Density-matrix conditions for a 10-site piece of the triangular lattice in the Hubbard model

The sites, with one orbital each, lie on a triangular grid:

 1   2           3   4
   5   6   7   8
         9  10

The 14 nearest-neighbour bonds are 1–2, 3–4, 5–6–7–8, 9–10, 1–5, 2–5, 2–6, 3–8, 6–9, 7–9, 7–10 and 8–10. The Hamiltonian is H = −t Σ hᵢⱼ + U Σ nᵢ↑nᵢ↓, where hᵢⱼ = Σσ (c†ᵢσ cⱼσ + h.c.) hops along a bond. Here t = 1 and U = 12, so energies are in units of t.

We bound E₀, the lowest energy of this finite lattice model with 10 electrons and any spin, by minimizing ⟨H⟩ under conditions that every two-electron density matrix obeys. The dual solutions are verified in interval arithmetic.

Bounds are rounded outwards (lower ones down, upper ones up). Gaps, gains and their percentages come from the printed numbers.

The one-electron levels are −3.202, −2.320, −1.288, −0.363, 0.309, 1 (three times), 1.865 and 2, so 10 free electrons close a shell below a gap of 0.691. The best determinant found, with Sᶻ = 1, gives E₀ ≤ −1.820 and a Lanczos vector of spin 0 over 63,504 determinants gives E₀ ≤ −2.519, a correlation energy of 0.699.

Averaged over spin rotations and the symmetry (2↔5), the one- and two-electron density matrices have 1883 distinct entries, which fix ⟨H⟩ and are tied by ⟨Σnᵢ⟩ = 10 and ⟨c†c(Σnᵢ − 10)⟩ = 0. Condition D asks for ⟨A†A⟩ ≥ 0 for every combination A of products cc, which gives blocks of 55 singlet and 45 triplet pairs. Alone, it lets all 45 electron pairs take the ground state of two electrons with the one-body terms divided by 9. That energy is at least −0.6297 for a singlet and −0.6136 for a triplet, so E₀ ≥ 45×(−0.6297) = −28.3365. This puts 7.96 electrons in one orbital.

Q does the same for c†c†, and G for c†c less a constant, with 100 charge and 100 spin operators. T1 and T2 ask for ⟨A†A + AA†⟩ ≥ 0 with A made of ccc or of c†cc, in which three-electron terms cancel. Here their terms lie on at most two sites or on one of the 19 connected triples. Symmetry splits the blocks further.

conditions | largest block | seconds | E₀ ≥ | gap/correlation energy
DQ | 46 | 2.6 | −6.240 | 532%
DG | 82 | 4.0 | −3.385 | 124%
DQG | 82 | 4.8 | −3.257 | 106%
DQG + T1 | 103 | 6.5 | −2.802 | 40%
DQG + T2 terms within a bond | 82 | 4.7 | −3.052 | 76%
DQG + T2 terms on any two sites | 228 | 10 | −2.699 | 26%
DQG + T1 + T2 | 318 | 22 | −2.621 | 15%

The optima found violate the missing conditions by these lowest eigenvalues, for A with a unit vector of coefficients over distinct products of spin orbitals.

optimum | Q (singlet, triplet) | G (charge, spin) | T1 (spin ½, 3/2) | T2 (spin ½, 3/2)
D | −3.8, −3.8 | −14, −32 | −3.4, −3.0 | −22, −22
DQ | imposed | −1.2, −1.2 | −0.22, −0.15 | −1.2, −1.4
DG | −0.098, −0.027 | imposed | −0.13, −0.078 | −0.19, −0.14
DQG | imposed | imposed | −0.13, −0.074 | −0.20, −0.14
DQG + T1 | imposed | imposed | imposed | −0.11, −0.10

A most violated T2 operator at the DQG optimum has 2%, 73% and 25% of its weight on one, two and three sites. Of the 0.636 that T1 and T2 gain together, T1 alone brings 72% and T2 within bonds 32%. Taking one block out of DQG lowers its unrounded bound by 0.410 for G's spin block, 0.135 for D's singlets, 0.126 for Q's singlets and 0.095 for G's charge block, and by under 0.001 for D's triplets or Q's triplets. Some of the uncertified optimal moments compare with the symmetry-averaged trial state's as follows.

moment | DQ | DQG | all five | trial state
⟨n₁⟩ | 1.000 | 0.999 | 0.995 | 0.995
⟨n₂⟩ | 0.996 | 1.002 | 1.005 | 1.006
⟨n₃⟩ | 1.003 | 1.001 | 1.000 | 1.000
⟨n₄⟩ | 1.003 | 1.000 | 1.000 | 1.000
⟨n₆⟩ | 1.001 | 0.998 | 0.995 | 0.996
⟨n₁↑n₁↓⟩ | 0.017 | 0.017 | 0.015 | 0.015
⟨n₂↑n₂↓⟩ | 0.018 | 0.023 | 0.022 | 0.020
⟨n₃↑n₃↓⟩ | 0.024 | 0.021 | 0.020 | 0.018
⟨n₄↑n₄↓⟩ | 0.019 | 0.012 | 0.012 | 0.012
⟨n₆↑n₆↓⟩ | 0.028 | 0.030 | 0.027 | 0.024
⟨h₁₂⟩ | 0.668 | 0.442 | 0.437 | 0.446
⟨h₂₅⟩ | 0.553 | 0.276 | 0.074 | 0.011
⟨h₂₆⟩ | 0.494 | 0.428 | 0.413 | 0.431
⟨h₃₄⟩ | 1.185 | 0.568 | 0.554 | 0.588
⟨h₃₈⟩ | 0.602 | 0.484 | 0.389 | 0.316
⟨S₁·S₂⟩ | −0.917 | −0.330 | −0.428 | −0.477
⟨S₂·S₅⟩ | −0.659 | −0.044 | 0.149 | 0.233
⟨S₂·S₆⟩ | −0.407 | −0.232 | −0.370 | −0.444
⟨S₃·S₄⟩ | −2.107 | −0.611 | −0.594 | −0.656
natural occupation 4 | 1.575 | 1.192 | 1.085 | 1.061
natural occupation 5 | 1.025 | 1.010 | 1.038 | 1.041
natural occupation 6 | 0.720 | 0.864 | 0.968 | 1.000
natural occupation 7 | 0.536 | 0.767 | 0.807 | 0.872

As the electron number N varies, the first three rungs give these lower bounds.

N | best determinant | trial spin | E₀ ≤ | DQ | DG | DQG | last gap/correlation energy
6 | −6.844 | 0 | −9.478 | −12.052 | −10.179 | −10.046 | 22%
7 | −6.037 | 1/2 | −8.568 | −12.098 | −9.885 | −9.628 | 42%
8 | −4.989 | 0 | −7.262 | −11.438 | −8.983 | −8.628 | 60%
9 | −3.605 | 1/2 | −5.153 | −9.898 | −7.135 | −6.870 | 111%
10 | −1.820 | 0 | −2.519 | −6.240 | −3.385 | −3.257 | 106%
11 | 8.059 | 1/2 | 7.236 | 3.002 | 3.220 | 5.563 | 203%
12 | 18.224 | 1 | 17.712 | 14.389 | 11.186 | 16.321 | 272%